Raising a lower bound with many small moment matrices: 6 electrons in 5 orbitals of Ti(OH)(CO)₅⁺ with its C12–O13 bond stretched to 1.75 Å

Ti(OH)(CO)₅⁺, octahedral at the metal, with its C12–O13 bond stretched from 1.15 to 1.75 Å. Bond lengths in Å: Ti–C12 1.97. We keep 6 electrons in 5 localized RHF/6-31G orbitals, and freeze the other 94. Filled in the mean field: 1 = s(C12), 2 = p(O13), 3 = π(Ti–C12). Empty: 4 = p(C12), 5 = π*(Ti–C12).

Let a_p and b_p remove an up and a down electron from orbital p, and E_pq = a_p†a_q + b_p†b_q. Then H = Σ h_pq E_pq + ½ Σ (pq|rs) (E_pq E_rs − δ_qr E_ps) is defined by these rounded integrals, with h_pq = h_qp and (pq|rs) = (qp|rs) = (rs|pq). Any others are set to zero. That can drop small repulsion integrals, apart from their mean field, which we add to h. With that and the rounding, this H is only a model of the active space. Energies are in millihartree.
h11 = −2773, h22 = −2184, h33 = −1947, h44 = −2311, h55 = −2158, h13 = −1, h14 = −1, h23 = −67, h24 = −3, h25 = 24, h35 = 211, h45 = 1
(11|11) = 619, (11|22) = 254, (11|33) = 338, (11|44) = 528, (11|55) = 496, (22|22) = 721, (22|33) = 169, (22|44) = 335, (22|55) = 293, (33|33) = 369, (33|44) = 278, (33|55) = 329, (44|44) = 558, (44|55) = 462, (55|55) = 484
(12|12) = 4, (13|13) = 30, (14|14) = 91, (15|15) = 72, (23|23) = 4, (24|24) = 6, (25|25) = 44, (34|34) = 5, (35|35) = 90, (45|45) = 22
(11|14) = 2, (11|23) = 23, (11|25) = −54, (11|35) = −97, (22|14) = −7, (22|23) = 5, (22|24) = 3, (22|25) = 119, (22|35) = −54, (33|14) = 7, (33|23) = −6, (33|25) = −35, (33|35) = 44, (44|14) = 2, (44|23) = 24, (44|25) = −27, (44|35) = −105, (55|14) = 2, (55|23) = 19, (55|25) = −42, (55|35) = −78
(12|13) = 9, (12|15) = −16, (13|15) = −41, (14|25) = −2, (14|35) = 2, (23|25) = −4, (23|35) = −19, (24|34) = 2, (24|45) = −3, (25|35) = 7, (34|45) = −10

E₀ is the lowest energy of this finite-basis H for 6 electrons with total spin 0. ⟨H⟩ is linear in the moments γ_pq = ⟨E_pq⟩ and Γ(pq|rs) = ⟨E_pq E_rs⟩ − δ_qr γ_ps, the spin-free one- and two-electron reduced density matrices (RDMs). As H is real, we can take the state to be real, with γ_pq = γ_qp and Γ(pq|rs) = Γ(rs|pq) = Γ(qp|sr). Minimizing ⟨H⟩ over all values of the moments that meet a chosen set of necessary conditions is a semidefinite program, and gives a lower bound (the variational 2-RDM method, or bootstrap).

Our operators are the excitations E_pq, the triplet excitations M_pq = √6 b_p†a_q, the singlet pairs S_pq = b_q a_p + b_p a_q, the triplet pairs T_pq = √6 a_q a_p, the hole pairs S† and T†, and c_p = √2 a_p and c†. The square roots only clear fractions. Averaging a state over all directions of its spin leaves γ and Γ unchanged, so we always do so, for trial states too. Then γ and Γ determine the averages of our operators' products. Normal ordering gives
⟨E_pq†E_rs⟩ = δ_pr γ_qs + Γ(qp|rs)
⟨M_pq†M_rs⟩ = 3δ_pr γ_qs − Γ(qp|rs) − 2Γ(qs|rp)

The N-representability conditions that we impose are:
- Sum rules, two for the number of electrons and one for the total spin: Σ γ_pp = 6, Σ_r Γ(pq|rr) = 5γ_pq and Σ_r Γ(pr|rq) = −γ_pq.
- Box bounds: 0 ≤ γ_pp ≤ 2, 0 ≤ Γ(pp|qq) ≤ 4, and any other γ is within ±1 and Γ within ±2.
- ⟨A†A⟩ ≥ 0 for each single operator A above.
- The square O†O has ⟨O†O⟩ ≥ 0 for every real combination O of the operators in a chosen basis, so that their moment matrix ⟨A†B⟩ is positive semidefinite. It has a block for each type of operator, and the constant 1 counts as type E. Complete blocks give the P (S, T), Q (S†, T†) and G (E, M) conditions.

This H is small enough to diagonalize, so we do that first. To make a trial state, we take the main kets of the exact lowest state, and optimize and round their amplitudes. This trial state, which we don't normalize, gives an upper bound. In its kets, pq creates the singlet pair a_p†b_q† + a_q†b_p†, and pp creates a_p†b_p†.
ψ = 100|11 22 33⟩ − 14|11 22 55⟩ − 9|22 33 44⟩ − 6|22 33 55⟩ − 4|11 22 35⟩ − 4|11 33 55⟩ + |11 23 55⟩ + |22 44 55⟩
Its energy is U ≈ −9158.008, and its correlation energy, counted from its first ket, is 27. The orbitals hold 1.98, 2.00, 1.96, 0.02 and 0.05 electrons, each rounded separately. By the gap we mean U minus the lower bound, and by a gain or loss a rise or fall of the lower bound. We also solve with complete blocks beforehand, and use that bound and E₀ to judge our progress and decide when to stop.

We start with these operators in the basis:
Complete blocks: S, S†, T, T†
The bound is then −9163.77.

Small matrices are cheaper than large ones, so instead of enlarging that basis we now choose small sets of operators of one type, and require each set's own moment matrix to be positive semidefinite. Sets may overlap. A step can start a new set, extend one, or merge two, and its cost is the number of new entries below the diagonal. At each step we look for moves that would rule out the current minimizer, and shortlist them by cheap estimates that use ψ. We try each candidate by solving again, and keep the one that gains most for its cost. Those that we show or work through are picked afterwards: the best of each sort of move, and a random sample of the others. Choices are made before rounding, and ties or very near ties are broken arbitrarily. Gains, losses and computed bounds follow from the rounded gaps, so a very small gain or loss shows as zero. Moments, matrix entries, weights and other diagnostics are each rounded from unrounded values, so they can disagree in the last digits, or show as zero when small. Numbers are computed in floating point unless they are called proved. Proved bounds are rounded outwards, and the windows between them come from the printed numbers, as do percentages. By the minimizer we mean the optimal moments, taken near their analytic centre if they aren't unique.

Steps 1 to 10, showing only what we keep:
step | gap | choice | cost | gain
1 | 5.76 | start {M35, M53} | 1 | 0.47
2 | 5.29 | start {E25, E41} | 1 | 0.33
3 | 4.96 | add E14 to {E25, E41} | 2 | 0.53
4 | 4.43 | start {M11, M55} | 1 | 0.32
5 | 4.11 | start {M12, M21} | 1 | 0.17
6 | 3.94 | start {M25, M55} | 1 | 0.14
7 | 3.80 | add M25 to {M35, M53} | 2 | 0.21
8 | 3.59 | start {M11, M41} | 1 | 0.11
9 | 3.48 | add M52 to {M25, M35, M53} | 3 | 0.30
10 | 3.18 | start {M11, M22} | 1 | 0.09

The dual solution is a certificate: it writes ⟨H⟩ as the bound plus nonnegative terms, such as weighted squares. A term's slack is its value in ψ, so the slacks add up to the gap and show where the bound, or ψ, falls short. In a tight certificate, an operator's square can therefore have a large weight only if the operator nearly annihilates ψ. A certificate's split into squares isn't unique, so squares that we quote in different places can come from different splits.

Step 11. The gap is 3.09. We try 22 candidates, and show 8.
Slack in each block or other part of the certificate, leaving out any that rounds to zero: E 0.10, M 0.34, S 0.29, S† 1.04, T† 1.32.
Terms with most slack, taking at most one from each block: the square of T13† + 0.66 T15† − 0.33 T12† − 0.08 T34† + … with weight 31 has 0.9; the square of S11† − 0.2 S35† + 0.18 S22† + 0.11 S44† + … with weight 184 has 0.43.
The minimizer has Γ(44|44) = 0.033 (0.016 in ψ) and Γ(24|43) = −0.011 (0.000 in ψ; coefficient 4 in ⟨H⟩, counting every term with this moment). For A = M44 and B = M23,
⟨A†A⟩ = 3γ44 − 3Γ(44|44) = 0
⟨A†B⟩ = −Γ(23|44) − 2Γ(24|43) = 0.020, ⟨B†B⟩ = 3γ33 − 2Γ(22|33) − Γ(23|32) = 0.050
So O = A − 0.4B has ⟨O†O⟩ = −0.0080, against 0.0015 in ψ.
candidate | a violated O | ⟨O†O⟩ | in ψ | cost | gain
merge {M11, M41} and {M11, M22} | M11 + 0.2 M22 − 0.01 M41 | −0.00078 | 0.00062 | 1 | 0.05
merge {M11, M41} and {M25, M35, M52, M53} | M11 + M35 + 0.3 M25 − 0.14 M53 − 0.03 M52 | −0.017 | 0.0005 | 8 | 0.11
add E52 to {E14, E25, E41} | E14 − 0.9 E25 + 0.15 E41 − 0.1 E52 | −0.021 | 0.016 | 3 | 0.13
add E53 to {E14, E25, E41} | E14 − 0.5 E25 + 0.13 E41 + 0.06 E53 | −0.0060 | 0.012 | 3 | 0.07
add M44 to {M11, M55} | M44 − 0.6 M55 | −0.010 | 0.0033 | 2 | 0.04
start {E11, E22, E25} | E25 − 0.8 E11 + 0.8 E22 | −0.011 | 0.037 | 3 | 0.05
start {M23, M44} | M44 − 0.4 M23 | −0.0080 | 0.0015 | 1 | 0.04
start {M23, M44, M55} | M44 − 0.5 M55 − 0.3 M23 | −0.017 | 0.0031 | 3 | 0.07
We merge {M11, M41} and {M11, M22}.

Step 12. The gap is 3.04. We try 20 candidates, and show 6.
The minimizer has Γ(33|55) = 0.033 (0.024 in ψ) and Γ(13|51) = 0.071 (0.066 in ψ; coefficient −82 in ⟨H⟩). For A = M11, B = M35 and C = M53,
⟨A†A⟩ = 3γ11 − 3Γ(11|11) = 0.001
⟨A†B⟩ = −Γ(11|35) − 2Γ(13|51) = −0.0112, ⟨B†B⟩ = 3γ55 − 2Γ(33|55) − Γ(35|53) = 0.124
⟨A†C⟩ = −Γ(11|35) − 2Γ(13|51) = −0.011, ⟨B†C⟩ = −3Γ(35|35) = 0.835, ⟨C†C⟩ = 3γ33 − 2Γ(33|55) − Γ(35|53) = 5.81
So O = A + 0.8B − 0.1C has ⟨O†O⟩ = −0.011, against 0.0012 in ψ.
candidate | a violated O | ⟨O†O⟩ | in ψ | cost | gain
merge {M11, M55} and {M25, M35, M52, M53} | M55 − 0.7 M35 + 0.14 M53 + 0.1 M25 + 0.03 M52 | −0.015 | 0.0045 | 8 | 0.21
merge {M25, M35, M52, M53} and {M11, M22, M41} | M11 + 0.8 M35 − 0.1 M53 − 0.04 M22 − 0.005 M41 | −0.011 | 0.0014 | 12 | 0.19
add E52 to {E14, E25, E41} | E14 − 0.9 E25 + 0.15 E41 − 0.1 E52 | −0.021 | 0.016 | 3 | 0.13
add E53 to {E14, E25, E41} | E14 − 0.5 E25 + 0.13 E41 + 0.05 E53 | −0.0049 | 0.010 | 3 | 0.06
add M11 to {M25, M35, M52, M53} | M11 + 0.8 M35 − 0.1 M53 | −0.011 | 0.0012 | 4 | 0.11
start {M23, M44} | M44 − 0.4 M23 | −0.0084 | 0.0015 | 1 | 0.04
We add E52 to {E14, E25, E41}.

Step 13. The gap is 2.911. We try 20 candidates, and show 6.
The minimizer has Γ(12|31) = 0.011 (0.003 in ψ; coefficient 18 in ⟨H⟩). For A = M11 and B = M23,
⟨A†A⟩ = 3γ11 − 3Γ(11|11) = 0.0005
⟨A†B⟩ = −Γ(11|23) − 2Γ(12|31) = −0.0131, ⟨B†B⟩ = 3γ33 − 2Γ(22|33) − Γ(23|32) = 0.047
So O = A + 0.3B has ⟨O†O⟩ = −0.0031, against 0.00083 in ψ.
candidate | a violated O | ⟨O†O⟩ | in ψ | cost | gain
merge {M11, M55} and {M25, M35, M52, M53} | M11 + 0.9 M35 + 0.3 M25 − 0.14 M53 − 0.03 M52 | −0.020 | 0.0013 | 8 | 0.236
add M44 to {M11, M55} | M44 − 0.7 M55 | −0.012 | 0.0045 | 2 | 0.050
add M44 to {M25, M55} | M44 − 0.7 M55 | −0.012 | 0.0045 | 2 | 0.082
start {M11, M23} | M11 + 0.3 M23 | −0.0031 | 0.00083 | 1 | 0.028
start {M23, M44} | M44 − 0.4 M23 | −0.010 | 0.0015 | 1 | 0.045
start {M23, M44, M55} | M44 − 0.5 M55 − 0.4 M23 | −0.019 | 0.0038 | 3 | 0.082
We start {M23, M44}.

Step 14. The gap is 2.866. We try 20 candidates, and show 6.
candidate | a violated O | ⟨O†O⟩ | in ψ | cost | gain
merge {M25, M55} and {M25, M35, M52, M53} | M55 − 0.7 M35 + 0.14 M53 + 0.03 M52 | −0.015 | 0.0033 | 3 | 0.083
add M11 to {M25, M35, M52, M53} | M11 + 0.8 M35 − 0.1 M53 | −0.011 | 0.0012 | 4 | 0.099
add M55 to {M25, M35, M52, M53} | M55 − 0.8 M35 + 0.16 M53 | −0.0092 | 0.0010 | 4 | 0.083
add M32 to {M23, M44} | M44 − 0.5 M23 − 0.3 M32 | −0.0082 | 0.0037 | 2 | 0.035
start {E11, E22, E25} | E25 − 0.8 E11 + 0.8 E22 | −0.010 | 0.037 | 3 | 0.027
start {M24, M34, M54} | M34 − 0.8 M24 + 0.8 M54 | −0.018 | 0.031 | 3 | 0.019
We merge {M25, M55} and {M25, M35, M52, M53}.

Step 15. The gap is 2.783. We try 19 candidates, and show 8.
The minimizer has Γ(25|44) = −0.026 (0.000 in ψ; coefficient −54 in ⟨H⟩) and Γ(44|55) = 0.033 (0.000 in ψ). For A = M34, B = M54 and C = M24,
⟨A†A⟩ = 3γ44 − 2Γ(33|44) − Γ(34|43) = 0.012
⟨A†B⟩ = −Γ(34|45) − 2Γ(35|44) = −0.018, ⟨B†B⟩ = 3γ44 − 2Γ(44|55) − Γ(45|54) = 0.050
⟨A†C⟩ = −2Γ(23|44) − Γ(24|43) = 0.005, ⟨B†C⟩ = −Γ(24|45) − 2Γ(25|44) = 0.039, ⟨C†C⟩ = 3γ44 − 2Γ(22|44) − Γ(24|42) = 0.041
So O = A + 0.9B − 0.8C has ⟨O†O⟩ = −0.018, against 0.039 in ψ.
candidate | a violated O | ⟨O†O⟩ | in ψ | cost | gain
merge {M11, M55} and {M25, M35, M52, M53, M55} | M11 + 0.9 M35 + 0.3 M25 − 0.13 M53 − 0.03 M52 | −0.013 | 0.0006 | 4 | 0.115
add M23 to {M11, M22, M41} | M11 + 0.2 M23 + 0.1 M22 | −0.00089 | 0.00028 | 3 | 0.027
add M32 to {M23, M44} | M44 − 0.5 M23 − 0.3 M32 | −0.0081 | 0.0037 | 2 | 0.035
add M11 to {M25, M35, M52, M53, M55} | M11 + 0.7 M35 − 0.1 M53 | −0.0083 | 0.00033 | 5 | 0.115
add M22 to {M25, M35, M52, M53, M55} | M55 − 0.8 M35 + 0.6 M22 + 0.16 M53 | −0.0055 | 0.0012 | 5 | 0.097
start {E11, E22, E25} | E25 − 0.8 E11 + 0.8 E22 | −0.011 | 0.037 | 3 | 0.039
start {M24, M34, M54} | M34 + 0.9 M54 − 0.8 M24 | −0.018 | 0.039 | 3 | 0.018
start {M34, M45, M54} | M34 + 0.5 M54 + 0.3 M45 | −0.0087 | 0.017 | 3 | 0.014
We merge {M11, M55} and {M25, M35, M52, M53, M55}.

Step 16. The gap is 2.668. We try 19 candidates, and show 6.
The minimizer has Γ(14|53) = −0.037 (0.00 in ψ; coefficient 4 in ⟨H⟩), Γ(14|35) = −0.14 (0.00 in ψ; coefficient 4 in ⟨H⟩), γ11 = 1.97, γ44 = 0.032, γ55 = 0.060, Γ(14|14) = −0.203, Γ(14|41) = −0.003 and Γ(35|53) = −0.013. For O = E14 + 0.7 E35 + 0.2 E41,
⟨O†O⟩ = [γ44 + Γ(14|41)] + 0.49[γ55 + Γ(35|53)] + 0.04[γ11 + Γ(14|41)] + 1.4Γ(14|53) + 0.4Γ(14|14) + 0.28Γ(14|35) = 0.029 + 0.023 + 0.079 − 0.052 − 0.081 − 0.039 = −0.041, against 0.046 in ψ.
candidate | a violated O | ⟨O†O⟩ | in ψ | cost | gain
merge {M11, M22, M41} and {M11, M25, M35, M52, M53, M55} | M35 − 0.8 M55 − 0.6 M22 + 0.4 M25 − 0.18 M53 − 0.04 M52 | −0.012 | 0.0016 | 10 | 0.113
add E23 to {E14, E25, E41, E52} | E14 − 0.6 E25 + 0.3 E23 + 0.12 E41 − 0.06 E52 | −0.0020 | 0.0050 | 4 | 0.022
add E35 to {E14, E25, E41, E52} | E14 + 0.7 E35 + 0.2 E41 | −0.041 | 0.046 | 4 | 0.066
add M15 to {M12, M21} | M21 + 0.9 M12 + 0.4 M15 | −0.0062 | 0.044 | 2 | 0.047
start {E11, E22, E25} | E25 − 0.9 E11 + 0.9 E22 | −0.016 | 0.045 | 3 | 0.115
start {E14, E32} | E14 + 0.8 E32 | −0.0091 | 0.042 | 1 | 0.002
We start {E11, E22, E25}.

Step 17. The gap is 2.553. We try 21 candidates, and show 6.
candidate | a violated O | ⟨O†O⟩ | in ψ | cost | gain
merge {E14, E25, E41, E52} and {E11, E22, E25} | E25 − 0.7 E14 + 0.56 E22 − 0.55 E11 − 0.1 E41 + 0.07 E52 | −0.013 | 0.021 | 6 | 0.157
merge {M23, M44} and {M11, M25, M35, M52, M53, M55} | (no short one found with round coefficients and a sizeable violation) | – | – | 12 | 0.137
add E53 to {E14, E25, E41, E52} | E14 + 0.1 E41 + 0.1 E53 | −0.0090 | 0.020 | 4 | 0.149
add E55 to {E11, E22, E25} | E25 + 0.8 E22 − 0.79 E11 − 0.2 E55 | −0.0035 | 0.038 | 3 | 0.050
add M22 to {M11, M25, M35, M52, M53, M55} | M35 − M55 − 0.7 M22 − 0.18 M53 | −0.0094 | 0.0011 | 6 | 0.074
start {M11, M23} | M11 − 0.2 M23 | −0.0010 | 0.00037 | 1 | 0.013
We add E53 to {E14, E25, E41, E52}.

Step 18. The gap is 2.404. We try 21 candidates, and show 5.
The minimizer has Γ(14|35) = −0.093 (0.00 in ψ; coefficient 4 in ⟨H⟩), Γ(14|53) = −0.016 (0.000 in ψ; coefficient 4 in ⟨H⟩), γ33 = 1.96, γ44 = 0.029, γ55 = 0.059, Γ(14|41) = −0.002, Γ(35|35) = −0.279 and Γ(35|53) = −0.012. For O = E35 + 0.8 E14 + 0.2 E53,
⟨O†O⟩ = [γ55 + Γ(35|53)] + 0.64[γ44 + Γ(14|41)] + 0.04[γ33 + Γ(35|53)] + 1.6Γ(14|53) + 0.4Γ(35|35) + 0.32Γ(14|35) = 0.047 + 0.017 + 0.078 − 0.026 − 0.112 − 0.030 = −0.026, against 0.024 in ψ.
candidate | a violated O | ⟨O†O⟩ | in ψ | cost | gain
merge {E11, E22, E25} and {E14, E25, E41, E52, E53} | (no short one found with round coefficients and a sizeable violation) | – | – | 8 | 0.128
add E52 to {E11, E22, E25} | E25 + 0.67 E22 − 0.66 E11 + 0.05 E52 | −0.0047 | 0.024 | 3 | 0.077
add E35 to {E14, E25, E41, E52, E53} | E14 + E35 + 0.2 E53 + 0.1 E41 | −0.069 | 0.014 | 5 | 0.029
start {M11, M23} | M11 − 0.2 M23 | −0.0012 | 0.00037 | 1 | 0.022
start {M11, M44} | M11 + M44 | −0.0049 | 0 | 1 | 0.010
We add E52 to {E11, E22, E25}.

Step 19. The gap is 2.327. We try 22 candidates, and show 9.
candidate | a violated O | ⟨O†O⟩ | in ψ | cost | gain
merge {M11, M22, M41} and {M11, M25, M35, M52, M53, M55} | M35 − 0.9 M55 − 0.7 M22 + 0.3 M25 − 0.2 M53 − 0.04 M52 | −0.013 | 0.0050 | 10 | 0.140
merge {M23, M44} and {M11, M25, M35, M52, M53, M55} | (no short one found with round coefficients and a sizeable violation) | – | – | 12 | 0.204
add the constant to {E11, E22, E25, E52} | E25 + 0.94 E22 − 0.71 E11 + 0.05 E52 − 0.42 | −0.0014 | 0.032 | 4 | 0.023
add M44 to {M11, M22, M41} | M11 + M44 | −0.0058 | 0 | 3 | 0.030
add M44 to {M11, M25, M35, M52, M53, M55} | M44 + 0.8 M35 − 0.1 M53 | −0.015 | 0.0012 | 6 | 0.166
start {E24, E31} | E24 − 0.7 E31 | −0.012 | 0.020 | 1 | 0.006
start {M11, M23} | M11 − 0.2 M23 | −0.0021 | 0.00037 | 1 | 0.038
start {M11, M32} | M11 − 0.1 M32 | −0.00057 | 0.0012 | 1 | 0.015
start {M44, M55} | M44 − 0.4 M55 | −0.0036 | 0.0015 | 1 | 0.011
We start {M11, M23}.

Step 20. The gap is 2.289. We try 19 candidates, and show 6.
Slack by part: E 0.71, M 0.27, S 0.16, S† 0.55, T† 0.60.
Terms with most slack: the square of E25 + 0.71 E22 − 0.69 E11 + 0.05 E52 with weight 20 has 0.5; the square of T13† + 0.51 T15† − 0.22 T12† − 0.19 T24† + … with weight 22 has 0.37.
candidate | a violated O | ⟨O†O⟩ | in ψ | cost | gain
merge {M23, M44} and {M11, M25, M35, M52, M53, M55} | (no short one found with round coefficients and a sizeable violation) | – | – | 12 | 0.166
add the constant to {E11, E22, E25, E52} | E25 + 0.9 E22 − 0.68 E11 + 0.05 E52 − 0.4 | −0.0011 | 0.029 | 4 | 0.022
add M23 to {M11, M25, M35, M52, M53, M55} | M25 + 0.9 M55 − 0.3 M23 − 0.04 M52 + 0.02 M53 | −0.0045 | 0.0014 | 6 | 0.031
add M24 to {M11, M25, M35, M52, M53, M55} | M35 + 0.5 M24 − 0.14 M53 | −0.011 | 0.0006 | 6 | 0.003
add M44 to {M11, M25, M35, M52, M53, M55} | M44 + 0.8 M35 − 0.1 M53 | −0.015 | 0.0012 | 6 | 0.144
start {M34, M45, M54} | M34 + 0.7 M54 + 0.3 M45 | −0.022 | 0.024 | 3 | 0.067
We add M44 to {M11, M25, M35, M52, M53, M55}.

Step 21. The gap is 2.145. We try 20 candidates, and show 5.
candidate | a violated O | ⟨O†O⟩ | in ψ | cost | gain
merge {E14, E25, E41, E52, E53} and {E11, E22, E25, E52} | E25 − 0.8 E14 + 0.55 E22 − 0.53 E11 − 0.1 E41 + 0.07 E52 | −0.0070 | 0.021 | 6 | 0.053
add E35 to {E14, E25, E41, E52, E53} | E14 + E35 + 0.2 E53 + 0.1 E41 | −0.074 | 0.014 | 5 | 0.012
add E55 to {E11, E22, E25, E52} | E25 + 0.56 E22 − 0.54 E11 − 0.1 E55 + 0.05 E52 | −0.00089 | 0.018 | 4 | 0.022
add M51 to {M12, M21} | M21 + 0.4 M12 − 0.02 M51 | −0.0014 | 0.012 | 2 | 0.024
start {M34, M45, M54} | M34 + 0.6 M54 + 0.3 M45 | −0.013 | 0.020 | 3 | 0.041
We start {M34, M45, M54}.

Step 22. The gap is 2.104. We try 20 candidates, and show 6.
The minimizer has Γ(14|53) = −0.032 (0.000 in ψ; coefficient 4 in ⟨H⟩), Γ(14|35) = −0.08 (0.00 in ψ; coefficient 4 in ⟨H⟩), γ33 = 1.96, γ44 = 0.027, γ55 = 0.058, Γ(14|41) = −0.003, Γ(35|35) = −0.28 and Γ(35|53) = −0.011. For O = E35 + 0.9 E14 + 0.2 E53,
⟨O†O⟩ = [γ55 + Γ(35|53)] + 0.81[γ44 + Γ(14|41)] + 0.04[γ33 + Γ(35|53)] + 1.8Γ(14|53) + 0.4Γ(35|35) + 0.36Γ(14|35) = 0.047 + 0.019 + 0.078 − 0.058 − 0.112 − 0.029 = −0.055, against 0.027 in ψ.
candidate | a violated O | ⟨O†O⟩ | in ψ | cost | gain
merge {E14, E25, E41, E52, E53} and {E11, E22, E25, E52} | E25 − 0.7 E14 − 0.5 E11 + 0.5 E22 − 0.1 E41 + 0.06 E52 | −0.0034 | 0.017 | 6 | 0.051
add M51 to {M12, M21} | M21 + 0.4 M12 − 0.02 M51 | −0.0014 | 0.012 | 2 | 0.024
add M34 to {M11, M25, M35, M44, M52, M53, M55} | M11 + M34 − 0.9 M55 − 0.2 M35 | −0.015 | 0.0010 | 7 | 0.005
add M51 to {M34, M45, M54} | M34 + 0.4 M54 + 0.2 M45 − 0.02 M51 | −0.0020 | 0.012 | 3 | 0.015
start {E14, E35, E41} | E14 + 0.6 E35 + 0.1 E41 | −0.026 | 0.016 | 3 | 0.014
start {E14, E35, E53} | E35 + 0.9 E14 + 0.2 E53 | −0.055 | 0.027 | 3 | 0.021
We add M51 to {M12, M21}.

Step 23. The gap is 2.080. We try 20 candidates, and show 6.
The minimizer has Γ(14|53) = −0.032 (0.000 in ψ; coefficient 4 in ⟨H⟩), γ11 = 1.97, γ44 = 0.027, γ55 = 0.058, Γ(14|14) = −0.20, Γ(14|35) = −0.08, Γ(14|41) = −0.003 and Γ(35|53) = −0.010. For O = E14 + 0.6 E35 + 0.1 E41,
⟨O†O⟩ = [γ44 + Γ(14|41)] + 0.36[γ55 + Γ(35|53)] + 0.01[γ11 + Γ(14|41)] + 1.2Γ(14|53) + 0.2Γ(14|14) + 0.12Γ(14|35) = 0.024 + 0.017 + 0.020 − 0.038 − 0.040 − 0.010 = −0.027, against 0.016 in ψ.
candidate | a violated O | ⟨O†O⟩ | in ψ | cost | gain
merge {E14, E25, E41, E52, E53} and {E11, E22, E25, E52} | E25 − 0.7 E14 − 0.5 E11 + 0.5 E22 − 0.1 E41 + 0.06 E52 | −0.0037 | 0.017 | 6 | 0.050
add E32 to {E14, E25, E41, E52, E53} | E14 + 0.5 E32 + 0.1 E41 | −0.014 | 0.011 | 5 | 0.012
add M34 to {M11, M22, M41} | M11 + 0.5 M34 | −0.0026 | 0.00014 | 3 | 0.004
add M31 to {M34, M45, M54} | M34 + 0.7 M54 − 0.3 M31 + 0.2 M45 | −0.010 | 0.032 | 3 | 0.034
start {E14, E35, E41} | E14 + 0.6 E35 + 0.1 E41 | −0.027 | 0.016 | 3 | 0.012
start {E14, E35, E53} | E35 + 0.9 E14 + 0.2 E53 | −0.053 | 0.027 | 3 | 0.019
We add M31 to {M34, M45, M54}.

Step 24. The gap is 2.046. We try 22 candidates, and show 6.
The minimizer has Γ(33|44) = 0.048 (0.031 in ψ). For A = M11 and B = M34,
⟨A†A⟩ = 3γ11 − 3Γ(11|11) = 0.0004
⟨A†B⟩ = −Γ(11|34) − 2Γ(13|41) = −0.0048, ⟨B†B⟩ = 3γ44 − 2Γ(33|44) − Γ(34|43) = 0.009
So O = A + 0.4B has ⟨O†O⟩ = −0.0020, against 0.00009 in ψ.
candidate | a violated O | ⟨O†O⟩ | in ψ | cost | gain
merge {E14, E25, E41, E52, E53} and {E11, E22, E25, E52} | E25 − 0.7 E14 + 0.52 E22 − 0.5 E11 − 0.1 E41 + 0.06 E52 | −0.0049 | 0.019 | 6 | 0.051
add M34 to {M11, M23} | M11 + 0.4 M34 | −0.0020 | 0.00009 | 2 | 0.004
add M14 to {M11, M25, M35, M44, M52, M53, M55} | M35 + 0.4 M14 − 0.15 M53 | −0.017 | 0.0088 | 7 | 0.014
add M15 to {M12, M21, M51} | M21 + 0.6 M12 + 0.3 M15 − 0.03 M51 | −0.0016 | 0.019 | 3 | 0.023
start {M12, M21, M24} | M21 + 0.4 M12 + 0.4 M24 | −0.0036 | 0.010 | 3 | 0.009
start {M34, M35, M55} | M55 − 0.8 M34 + 0.3 M35 | −0.0078 | 0.00050 | 3 | 0.000
We merge {E14, E25, E41, E52, E53} and {E11, E22, E25, E52}.

Steps 25 and 26, showing only what we keep:
step | gap | choice | cost | gain
25 | 1.995 | add E35 to {E11, E14, E22, E25, E41, E52, E53} | 7 | 0.118
26 | 1.877 | add E44 to {E11, E14, E22, E25, E35, E41, E52, E53} | 8 | 0.136

We stop here, because the gap meets our target of 1.850. We did try 21 more candidates, which would have gained up to 0.085, but we leave them out. We end with 7 sets and 71 entries, for which the bound is −9159.749 and the gap is 1.741:
set | loss if removed
E11, E14, E22, E25, E35, E41, E44, E52, E53 | 1.184
M11, M22, M41 | 0.042
M23, M44 | 0.000
M11, M23 | 0.022
M11, M25, M35, M44, M52, M53, M55 | 0.573
M12, M21, M51 | 0.288
M31, M34, M45, M54 | 0.037
Merging all the sets of each type would take 172 entries and leave a gap of 1.659.

Completing every block, which gives all of P, Q and G, would leave a gap of 1.416. Adding the T1 and T2 conditions as well, ⟨O†O + OO†⟩ ≥ 0 for every cubic O, would leave 0.225.

The sum-of-squares certificate for the conditions that we chose, rounded to rational numbers and verified in exact arithmetic, proves E₀ ≥ −9159.750. These are some of its main squares:
weight | operator | slack
226 | S11† + 0.1 S44† − 0.09 S35† + 0.07 S22† + … | 0.23
154 | S22† + 0.44 S25† − 0.08 S23† + 0.04 S55† + … | 0.03
93 | E35 − 0.16 E44 + 0.16 E25 + 0.15 E53 + … | 0.14
81 | S33† + 0.76 S35† − 0.21 S23† + 0.11 S55† + … | 0.02
68 | M11 + 0.32 M35 + 0.11 M25 − 0.05 M55 + … | 0.01
20 | S55 + 0.23 S44 − 0.14 S35 + 0.14 S33 + … | 0.07
To see why S11† and S44† go together, note that S11†|22 33 44⟩ = S44†|11 22 33⟩. These kets have amplitudes −9 and 100 in ψ, so they cancel in S11† + 0.09 S44†. Its square averages to 0.014 in ψ, against 0.046 for S11† alone.
Note that S22†|11 33 55⟩ = S55†|11 22 33⟩. These kets have amplitudes −4 and 100 in ψ, so they cancel in S22† + 0.04 S55†. Its square averages to 0.000050 in ψ, against 0.0062 for S22† alone.
Note that E35|11 22 55⟩ = E53|11 22 33⟩. These kets have amplitudes −14 and 100 in ψ, so they cancel in E35 + 0.14 E53. Its square averages to 0.0065 in ψ, against 0.044 for E35 alone.

With the trial state, we have proved −9159.750 ≤ E₀ ≤ −9158.008, a window of 1.742, or 6.5% of ψ's correlation energy. Our earlier diagonalization gave E₀ ≈ −9158.221, so the lower bound is off by 1.529 and the upper by 0.213.